Consistent marginals for the spin-1 XXZ chain with off-diagonal exchange

Each site n ∈ ℤ has a spin Sₙ of length 1 (ħ = 1), and

H = Σₙ [SˣₙSˣₙ₊₁ + SʸₙSʸₙ₊₁ + 0.25 SᶻₙSᶻₙ₊₁ + 0.5 (SᶻₙSˣₙ₊₁ + SˣₙSᶻₙ₊₁)].

Bound the ground-state energy per site, e, by requiring a cluster's density matrix to look translation invariant.

Gaps and percentages come from the printed, rounded numbers, unless stated otherwise.

On S₁S₂S₃, sharing each term equally among its copies gives

K = (1/2) (Sˣ₁Sˣ₂ + Sʸ₁Sʸ₂ + Sˣ₂Sˣ₃ + Sʸ₂Sʸ₃) + (1/8) (Sᶻ₁Sᶻ₂ + Sᶻ₂Sᶻ₃) + (1/4) (Sᶻ₁Sˣ₂ + Sˣ₁Sᶻ₂ + Sᶻ₂Sˣ₃ + Sˣ₂Sᶻ₃),

whose translates add up to H. The lowest of the 27 levels of K is −1.4024. The lowest is a root of 64λ⁴ − 164λ² + 75. So e ≥ −1.4024 (bounds are verified and rounded outwards). Averaged over translations, the true state has the same reduced density matrix (marginal) on S₁S₂ and S₂S₃, and minimizing ⟨K⟩ under that condition raises the bound to −1.3920. To see what matters, each row below requires one more operator to have the same mean on all its copies in the cluster. Each was picked for its gain and simplicity, from up to 13 tried at that step. Any last rows that gained almost nothing are left out.

operator | copies' means in the previous optimal density matrix | e ≥ | part of the full gain so far | lost if only this row is dropped (from unrounded values)
(Sᶻₙ)² | 0.520, 0.571, 0.520 | −1.3994 | 29% | 30%
SᶻₙSˣₙ₊₁ | −0.264, −0.202 | −1.3978 | 44% | 10%
SˣₙSˣₙ₊₁ + SʸₙSʸₙ₊₁ | −1.090, −1.068 | −1.3974 | 48% | 7%
(Sᶻₙ)²(Sˣₙ₊₁)² | 0.411, 0.405 | −1.3973 | 49% | 4%
(Sˣₙ)² | 0.788, 0.788, 0.793 | −1.3970 | 52% | 4%

The multipliers of these conditions add terms that cancel between translates. Rounded, they give the certificate

K′ = 0.42 (Sˣ₁Sˣ₂ + Sʸ₁Sʸ₂) + 0.58 (Sˣ₂Sˣ₃ + Sʸ₂Sʸ₃) + 0.125 Sᶻ₁Sᶻ₂ + 0.125 Sᶻ₂Sᶻ₃ + 0.25 (Sᶻ₁Sˣ₂ + Sˣ₁Sᶻ₂) + 0.25 (Sᶻ₂Sˣ₃ + Sˣ₂Sᶻ₃) − 0.26 (Sᶻ₁)² + 0.32 (Sᶻ₂)² − 0.06 (Sᶻ₃)² − 0.06 Sᶻ₁Sˣ₂ + 0.06 Sᶻ₂Sˣ₃ + 0.16 (Sᶻ₁)²(Sˣ₂)² − 0.16 (Sᶻ₂)²(Sˣ₃)² − 0.08 (Sˣ₁)² − 0.08 (Sˣ₂)² + 0.16 (Sˣ₃)².

The lowest of the 27 levels of K′ is −1.39693. So e ≥ −1.3970. The full −1.3920 uses all the conditions, in a separate certificate.

Matrix-product states of bond dimension χ give e ≤ −1.325 (χ = 2), −1.327 (χ = 4) and −1.328 (χ = 8 to 32). The best product state found has −1.2500, so the correlation energy is about 0.0780. The table's three lower bounds impose no condition, equal means for the terms of H, and equal marginals. The gap from the third to −1.328 is given relative to the correlation energy.

cluster | states | no condition | terms of H | marginals | gap | time
S₁S₂ | 9 | −1.601 | −1.601 | −1.601 | 350% | 0.02 s
S₁S₂S₃ | 27 | −1.4024 | −1.4024 | −1.3920 | 82% | 0.01 s
S₁…S₄ | 81 | −1.373 | −1.355 | −1.354 | 33% | 0.08 s

Hence −1.354 ≤ e ≤ −1.328. The lower bound comes from the marginals on S₁…S₄, by a separate certificate that is not printed. On S₁…S₄, operators outside H close 4% of the gap left at −1.355.

uncertified mean | optimum on 3 spins | on 4 | trial state
SˣₙSˣₙ₊₁ + SʸₙSʸₙ₊₁ | −1.079 | −1.017 | −0.946
SᶻₙSᶻₙ₊₁ | −0.324 | −0.312 | −0.294
SᶻₙSˣₙ₊₁ + SˣₙSᶻₙ₊₁ | −0.465 | −0.517 | −0.618
(Sᶻₙ)² | 0.546 | 0.566 | 0.582
SᶻₙSˣₙ₊₁ | −0.232 | −0.258 | −0.309
(Sᶻₙ)²(Sˣₙ₊₁)² | 0.415 | 0.439 | 0.475
(Sˣₙ)² | 0.791 | 0.814 | 0.855

The optimum has entropy under 0.01 bits on S₁S₂S₃ but 1.39 on S₁S₂, a drop that no translation-invariant state can have. On S₁…S₄ the drop is 1.4 bits.

With coefficient g on O = SᶻₙSˣₙ₊₁ + SˣₙSᶻₙ₊₁, equal marginals within S₁…S₄ and freshly optimized trial states with χ ≤ 16 give:

g | e ≥ | e ≤ | product state | gap | ⟨O⟩ at the optimum | in the trial state
0.25 | −1.260 | −1.205 | −1.076 | 43% | −0.237 | −0.340
0.5 | −1.354 | −1.328 | −1.2500 | 33% | −0.517 | −0.618
0.75 | −1.5125 | −1.5042 | −1.4635 | 20% | −0.735 | −0.776
1 | −1.7128 | −1.7105 | −1.6930 | 13% | −0.855 | −0.868
1.5 | −2.171462 | −2.171440 | −2.171165 | 8.0% | −0.963 | −0.963